Certified bond orders and charges of pentadienal in the Pariser–Parr–Pople model

The molecule is C₅H₆O, with the SMILES C=CC=CC=O. Its six heavy atoms, numbered in that order, have one π orbital each, and the five bonds are 1–2–3–4–5–6. The Hamiltonian is H = −t Σ hᵢⱼ + Σ εᵢnᵢ + U Σ nᵢ↑nᵢ↓ + Σ Vᵢⱼ(nᵢ − 1)(nⱼ − 1), where hᵢⱼ = Σσ (c†ᵢσ cⱼσ + h.c.) hops along a bond. Here t = 2.4 eV and U = 11.26 eV. The site energy εᵢ is −4 eV on oxygen 6, and 0 elsewhere. The geometry is idealized as flat, with bonds of 1.4 Å and 120° angles; 1–2–3–4, 2–3–4–5 and 3–4–5–6 are trans. The last sum has each pair of atoms once. At r Å apart, Vᵢⱼ is Ohno's form U/√(1 + (Ur/14.4)²) rounded to 0.01 eV, which at the shortest distances gives 7.59 eV at 1.40 Å, 5.25 eV at 2.425 Å and 3.67 eV at 3.704 Å.

Consider the lowest state of this finite lattice model with six π electrons and total spin S = Sᶻ = 0, or the equal mixture if there are several. We bound its expectation values of 12 local operators X, such as h₁₂, n₆, n₅↑n₅↓ and S₁·S₂. A bond's order is ⟨hᵢⱼ⟩/2.

Bounds are rounded outwards (lower ones down, upper ones up, after a tiny safety margin that can shift even round values). Ratios and percentages come from the printed numbers.

The Hückel levels are −5.436, −3.897, −1.953, 0.413, 2.645 and 4.228 eV, so six free electrons close a shell below a gap of 2.366 eV. Atom by atom, the frontier orbitals are (0.52, 0.42, −0.18, −0.57, −0.29, 0.34) at −1.953 eV and (0.56, −0.10, −0.55, 0.19, 0.51, −0.28) at 0.413 eV. A Lanczos vector of spin 0 over 400 determinants shows that the lowest singlet has ⟨H⟩ ≤ −16.5073 eV, against −15.6476 eV for the best determinant found, a correlation energy of 0.8597 eV. So that singlet's ⟨X⟩ lies between the least and greatest values over all moments that obey its ceiling on ⟨H⟩, make ⟨A†B⟩ a positive semidefinite matrix, and have ⟨A†Z⟩ = 0 for Z = Σnᵢ − 6 and the total Sᶻ and S⁺. They are also invariant under spin rotations. A and B run over 1, cᵢσ, nᵢ, nᵢ↑nᵢ↓, cᵢ↑cᵢ↓ and the spins Sᵢ and the families below, together with adjoints, spin-rotated images and i ↔ j.

level | added | moments | ⟨H⟩ ≥ | room under the ceiling | room/correlation energy | seconds for all X
1 | nᵢ↓cᵢ↑ on the 6 atoms | 162 | −17.9875 | 1.4802 | 172% | 1.1
2 | c†c and cc on all 15 pairs (the D, Q and G conditions); Sᶻᵢcⱼ↑ + S⁻ᵢcⱼ↓ on the 5 bonds | 568 | −16.5600 | 0.0527 | 6.1% | 10
3 | nᵢcⱼ↑ on the 5 bonds; c†ⱼ↓cᵢ↑cᵢ↓ on the 5 bonds; Sᶻᵢcₖ↑ + S⁻ᵢcₖ↓ on the 4 pairs i, k two bonds apart | 1034 | −16.5336 | 0.0263 | 3.1% | 32
4 | stationarity conditions, ⟨[H, A†B]⟩ = 0, true of any eigenstate, for A and B of the form cᵢ↑ or nᵢ↓cᵢ↑ | 1079 | −16.5333 | 0.0260 | 3.0% | 37

Each end of each interval on ⟨X⟩ has its own verified certificate.

X | free electrons | level 1 | level 2 | level 3 | level 4 | trial state
h₁₂ | 1.681 | [0.50, 2.00] | [1.51, 1.81] | [1.570, 1.771] | [1.591, 1.755] | 1.689
h₂₃ | 1.040 | [−0.02, 1.81] | [0.62, 1.02] | [0.678, 0.957] | [0.738, 0.903] | 0.806
h₃₄ | 1.405 | [0.33, 1.95] | [1.39, 1.69] | [1.445, 1.655] | [1.466, 1.628] | 1.566
h₄₅ | 1.222 | [−0.04, 1.77] | [0.62, 0.99] | [0.675, 0.933] | [0.744, 0.862] | 0.792
h₅₆ | 1.149 | [0.57, 1.97] | [1.46, 1.72] | [1.509, 1.682] | [1.556, 1.633] | 1.609
h₁₂ − h₄₅ | 0.459 | [−0.84, 1.80] | [0.61, 1.11] | [0.697, 1.043] | [0.762, 0.979] | 0.897
n₅ | 0.628 | [0.22, 1.33] | [0.57, 0.79] | [0.600, 0.750] | [0.649, 0.701] | 0.670
n₆ | 1.745 | [0.84, 1.91] | [1.31, 1.53] | [1.341, 1.495] | [1.386, 1.449] | 1.419
n₅↑n₅↓ | 0.099 | [−0.01, 0.45] | [0.042, 0.117] | [0.052, 0.106] | [0.061, 0.094] | 0.077
n₆↑n₆↓ | 0.762 | [0.01, 0.91] | [0.359, 0.551] | [0.386, 0.523] | [0.414, 0.494] | 0.456
S₁·S₂ | −0.265 | [−0.70, 0.70] | [−0.483, −0.360] | [−0.464, −0.377] | [−0.457, −0.383] | −0.425
S₄·S₅ | −0.140 | [−0.63, 0.63] | [−0.154, −0.039] | [−0.131, −0.049] | [−0.126, −0.053] | −0.082

Level 2 proves that bond 1–2 has a higher order than 4–5, that the interaction lowers ⟨S₁·S₂⟩, that atom 6 has a negative π charge and that atom 5 has a positive π charge. Level 4 proves that the interaction lowers ⟨n₅↑n₅↓⟩. Subtracting level 4's intervals of h₁₂ and h₄₅ would give [0.729, 1.011], 1.30 times as wide as bounding the difference itself. Stationarity narrows the intervals by 11% for S₄·S₅ up to 65% for n₅.

A worse trial state raises the ceiling. At level 3 the interval for h₄₅ then grows like this:

ceiling raised by | room | interval | width/√room
0 | 0.0263 | [0.675, 0.933] | 1.6
0.03 | 0.0563 | [0.614, 0.991] | 1.6
0.08 | 0.1063 | [0.542, 1.059] | 1.6
0.4 | 0.4263 | [0.275, 1.299] | 1.6

From the first row to the third, the width goes as the room to the power 0.50, near the ½ expected if the least energy at fixed ⟨X⟩ is quadratic in ⟨X⟩.